Is there a complete gap above band 2 of a hexagonal lattice with space group P6₃cm?

An atom in the infinite continuum has H = −∇² + V with

V = −1.5 [cos x + cos y + cos(x − y)] sin 2z + 0.8 [sin(2x − y) − sin(x − 2y) − sin(x + y)] sin z.

The coordinates are the phases bᵢ·r of the cell's reciprocal basis, so ∇² = ∂x² + ∂x∂y + ∂y² + 0.5∂z², with energies in units of ħ²b₁²/2m. Reciprocal vectors G = (h, j, l) have integer entries, and |G|² = h² + hj + j² + 0.5l². Bound Δ = min E₃(k) − max E₂(k), over the whole Brillouin zone of the primitive cell.

Bounds are rounded outwards (lower ones down, upper ones up), and squared distances are rounded up. Percentages and bounds on Δ come from the printed numbers, unless marked “before rounding” or “by slope”.

Term by term V ≥ −(1.5×3 + 0.8×3) = −6.9, and subdividing the cell proves V ≥ v = −4.51. Treated as separate oscillators (uncertified), the wells give Δ ≈ 1.0.

well at (in units of π) | per primitive cell | V | curvatures κ | quanta √(2κ) | lowest level
(0, 0, 1/4) | 2 | −4.50 | 2.25, 2.25, 9.00 | 2.12, 2.12, 4.24 | −0.26
(0, 0.80, 0.67) | 6 | −2.28 | 1.01, 1.46, 5.08 | 1.42, 1.71, 3.19 | 0.88
(2/3, 4/3, 3/4) | 4 | −2.25 | 1.13, 1.13, 4.50 | 1.50, 1.50, 3.00 | 0.75

Symmetry and time reversal leave 1/24 of the zone, a polyhedron with corners Γ = (0, 0, 0), A = (0, 0, 1/2), M = (1/2, 0, 0), K = (1/3, 1/3, 0), L = (1/2, 0, 1/2) and H = (1/3, 1/3, 1/2), where |k|² ≤ 11/24. Plane waves up to a cutoff give upper bounds. On the rest H(k) ≥ d(G) = (|G| − |k|max)² − 4.51. If every d exceeds 0, subtracting Σ V|G⟩⟨G|V/(d) over them (Schur) gives a lower matrix, whose levels below 0 are lower bounds at every k. Where a coarse search puts the edges, the two matrices give:

G² up to | waves | least d | E₂ at K | E₃ at M
2 | 23 | (√3 − 0.677)² − 4.51 ≈ −3.4 | ≤ −0.042, no lower bound | ≤ 0.251, no lower bound
4.5 | 73 | (√5 − 0.677)² − 4.51 ≈ −2.1 | ≤ −0.476, no lower bound | ≤ −0.086, no lower bound
7.5 | 157 | (√8 − 0.677)² − 4.51 ≈ 0.1 | [−6.141, −0.798] | [−1.681, −0.222]
11.5 | 273 | (√12 − 0.677)² − 4.51 ≈ 3.3 | [−0.899, −0.844] | [−0.2424, −0.2330]
16 | 443 | (√16.5 − 0.677)² − 4.51 ≈ 6.9 | [−0.8655, −0.8594] | [−0.2370, −0.2359]

With 443 waves, the symmetry points and corners show that Δ ≤ −0.235 + 0.866 = 0.631:

k | levels for V = 0 | lower bands, roughly | E₂ | E₃
Γ | 0, 1/2 (×2) | −0.93 | [−0.872, −0.867] | [−0.170, −0.168]
A | 1/8 (×2), 9/8 (×14) | −0.90 | [−0.903, −0.897] | [−0.152, −0.150]
M | 1/4 (×2), 3/4 (×6) | −0.90 | [−0.867, −0.860] | [−0.237, −0.235]
K | 1/3 (×3) | −0.90 | [−0.866, −0.859] | [−0.165, −0.163]
L | 3/8 (×4) | −0.88 | [−0.887, −0.880] | [−0.155, −0.153]
H | 11/24 (×6) | −0.88 | [−0.886, −0.878] | [−0.085, −0.082]

In between, use that H(k) − |k|² is affine in k. Cut the domain into eight cells and freeze the two lowest states of each centre. Their top Ritz value is at least E₂ and convex in k, so the corners prove E₂ ≤ −0.759:

corners (worst 6 cells) | top Ritz value there
Γ, A, L, (1/6, 1/6, 1/4) | −0.776, −0.843, −0.759, −0.853
Γ, M, (1/4, 0, 1/4), (1/6, 1/6, 1/4) | −0.796, −0.784, −0.861, −0.850
(1/6, 1/6, 1/4), A, L, H | −0.847, −0.788, −0.828, −0.802
(1/6, 1/6, 1/4), M, L, H | −0.830, −0.788, −0.846, −0.823
Γ, M, (1/6, 1/6, 0), (1/6, 1/6, 1/4) | −0.799, −0.789, −0.855, −0.844
(1/6, 1/6, 1/4), M, K, H | −0.829, −0.803, −0.822, −0.808

For E₃, cut the domain afresh, and in each cell add to the lower matrix a large multiple of the projector on the centre's two lowest states. That has rank two, so the least eigenvalue μ is still at most E₃. For any point c, μ − |k − c|² is concave in k, so its least value at the corners bounds the whole cell. With rounded entries this gives E₃ ≥ −0.289, as the worst cell keeps the better bound that the same test gave on a larger cell, from which it was cut:

corners (worst 6 cells) | μ there | c | squared distance to c | least difference | bound kept from a larger cell
Γ, M, (1/6, 1/6, 0), (1/6, 1/6, 1/4) | −0.173, −0.276, −0.212, −0.198 | (0.35, 0, 0) | 0.123, 0.023, 0.031, 0.063 | −0.299 | −0.289 on Γ, M, K, H
Γ, A, L, H | −0.177, −0.157, −0.189, −0.144 | (0.22, 0.08, 0.26) | 0.107, 0.102, 0.092, 0.135 | −0.284 | –
(1/4, 0, 0), M, (1/4, 0, 1/4), (1/6, 1/6, 1/4) | −0.210, −0.261, −0.195, −0.197 | (0.43, 0.04, 0.06) | 0.043, 0.006, 0.060, 0.071 | −0.268 | –
(1/4, 0, 1/4), M, L, (1/6, 1/6, 1/4) | −0.201, −0.248, −0.166, −0.199 | (0.41, 0.04, 0.09) | 0.047, 0.011, 0.091, 0.058 | −0.259 | –
(1/6, 1/6, 0), M, K, (1/6, 1/6, 1/4) | −0.218, −0.248, −0.188, −0.201 | (0.39, 0.05, 0.06) | 0.040, 0.011, 0.070, 0.056 | −0.259 | –
(1/6, 1/6, 1/4), M, K, H | −0.212, −0.240, −0.174, −0.094 | (0.37, 0.06, 0.09) | 0.044, 0.017, 0.071, 0.151 | −0.257 | –

Conversely, E₂ ≥ −0.8655 at K and E₃ ≤ −0.2359 at M, so Δ ≤ 0.6296. The slack is the distance to that, as a share of its size. Now bisect the worst cell repeatedly, each half keeping its parent's bound if that is better. Here the corner values and distances aren't rounded. For comparison, the last column uses only that √(E + 4.51) has slope at most 1 in k, with at least as many cells.

cells | max E₂ ≤ | min E₃ ≥ | Δ ≥ | slack | time | Δ ≥, by slope
3 + 3 | −0.687 | −0.290 | 0.397 | 37% | 1.4 s | −2.691
8 + 8 | −0.759 | −0.289 | 0.470 | 25% | 4.6 s | −2.006
40 + 40 | −0.829 | −0.241 | 0.588 | 6.6% | 26 s | −0.849
200 + 200 | −0.853 | −0.237 | 0.616 | 2.2% | 140 s | −0.143
800 + 200 | −0.8587 | −0.2370 | 0.6217 | 1.3% | 220 s | 0.148

So 0.6217 ≤ Δ ≤ 0.6296, and the gap is complete. Before rounding, the cutoff's uncertainty in the two levels behind the upper bound makes up 91% of this interval. The cells that could still hold the edges are too spread out to locate them. The oscillator estimate is about 1.6 times the gap.

The same proof at other depths gives:

V scaled by | max E₂ | min E₃ | Δ
0.25 | [0.486, 0.488] | [0.299, 0.300] | [−0.189, −0.186]
0.5 | [0.185, 0.191] | [0.142, 0.147] | [−0.049, −0.038]
0.75 | [−0.300, −0.295] | [−0.034, −0.032] | [0.261, 0.268]
1 | [−0.8655, −0.8587] | [−0.2370, −0.2359] | [0.6217, 0.6296]

The gap opens between 0.5 and 0.75 times this depth.